A particle in a floor plan of eight rectangles

A · · · ·
B C D E F
G H · · ·

The columns are 1, 4, 4, 2 and 2 wide, and the rows, from the top, 1, 2 and 2 high. Bound the lowest eigenvalue λ of the continuum −∇² in the lettered region, with ψ = 0 on its walls. How much does λ rise when one rectangle is removed?

Bounds, including those on each rise, are rounded outwards (lower ones down, upper ones up). Gaps and rises come from the printed bounds.

Enlarging the region lowers λ, so the enclosing 13×5 box gives λ ≥ π²(1/169 + 1/25) ≥ 0.4531. Rounding it into a disc of the same area 37 also lowers it (Faber–Krahn), so λ ≥ 2.4048²π/37 ≥ 0.4910. Along a wall-to-wall chord of length ℓ, the kinetic energy is at least π²/ℓ² per unit probability. Summed over the axis-parallel chords through a point, 1/ℓ² is 1/169 + 1/25 = 194/4225 in B; 1/169 + 1/16 = 185/2704 in C; 1/25 + 1/25 = 2/25 in G; 1/25 + 1/16 = 41/400 in H; 1/169 + 1/4 = 173/676 in D, E and F; 1/25 + 1 = 26/25 in A. So λ ≥ 194π²/4225 ≥ 0.4531.

The inscribed 5×4 rectangle BCGH gives λ ≤ 41π²/400 ≤ 1.012. A better trial state mixes the normalized ground states of two rectangles, each extended by zero: u₁ on BCGH (5×4, level 1.012) and u₂ on BCDEF (13×2, level 2.526). Where they overlap, (∫uᵢuⱼ, ∫∇uᵢ·∇uⱼ) is (0.260, 0.176) for u₁u₂. These are rounded to the safe side, and ψ = 50u₁ + 3u₂ has ∫ψ² ≥ 2587 and ∫|∇ψ|² ≤ 2605.534, so λ ≤ 1.008.

Hersch's method gives each shared edge its own number p, and adds p∫ψ² over that edge to the energy on one side and −p∫ψ² on the other, which changes nothing in total. Each rectangle then separates into intervals with these Robin coefficients at their ends (∞ at walls), and λ is at least the lowest rectangle's level. The table gives each interval's two coefficients and its ground state, with rounded constants and coordinates measured within the rectangle, and adds up the exact levels, each rounded down.

rectangle | x ends: ground state | y ends: ground state | level ≥
A | (∞, ∞): sin(πx) | (−3, ∞): sinh(2.98(1−y)) | 9.869 − 8.909 = 0.960
B | (∞, −0.79): sin(0.777x) | (−0.11, 3): sin(0.596(2−y) + 0.20) | 0.604 + 0.355 = 0.959
C | (0.79, 1.22): sin(0.534(4−x) + 0.41) | (0.06, ∞): sin(0.822(2−y)) | 0.284 + 0.675 = 0.959
D | (−1.22, 1.22): exp(−1.22x) | (∞, ∞): sin(πy/2) | −1.489 + 2.467 = 0.978
E | (−1.22, 1.24): sinh(1.22(2−x) + 2.4) | (∞, ∞): sin(πy/2) | −1.489 + 2.467 = 0.978
F | (−1.24, ∞): sinh(1.22(2−x)) | (∞, ∞): sin(πy/2) | −1.492 + 2.467 = 0.975
G | (∞, −0.92): sin(0.486x) | (∞, 0.11): sin(0.850y) | 0.236 + 0.722 = 0.958
H | (0.92, ∞): sin(0.634(4−x)) | (∞, −0.06): sin(0.745y) | 0.402 + 0.555 = 0.957

Hence λ ≥ 0.957, set by H. Subdividing tightens this. Each row below uses the optimal p on its grid for the lower bound, and Rayleigh–Ritz with piecewise biquadratic functions for the upper one. Graded parts grow as 1:3:5:… from both ends.

parts per side | numbers p | functions | lower | upper | gap/upper | time
1 | 8 | 17 | 0.959 | 0.996 | 3.7% | 7 ms
2 equal | 48 | 97 | 0.966 | 0.985 | 1.9% | 10 ms
4 equal | 224 | 449 | 0.9730 | 0.9820 | 0.92% | 30 ms
8 equal | 960 | 1921 | 0.9770 | 0.9812 | 0.43% | 90 ms
8 graded | 960 | 1921 | 0.9789 | 0.9808 | 0.19% | 90 ms
16 graded | 3968 | 7937 | 0.98014 | 0.98067 | 0.054% | 0.5 s

The certificate's 0.957 closes 95% of the gap between Faber–Krahn's 0.4910 and the upper bound 0.98067.

Removing a rectangle can only raise λ. The same method encloses the new level, here for five of the rectangles, favouring the well-occupied ones, beside the (uncertified) probability that each held before. Rises are measured from [0.98014, 0.98067].

removed | probability | lower | upper | rise
A | <0.1% | 0.9817 | 0.9826 | 0.10% to 0.26%
B, which cuts off A | 2.3% | 1.127 | 1.131 | 14% to 16%
C, which cuts off DEF | 49% | 2.621 | 2.622 | 167% to 168%
G | 2.2% | 1.126 | 1.129 | 14% to 16%
H | 46% | 2.523 | 2.524 | 157% to 158%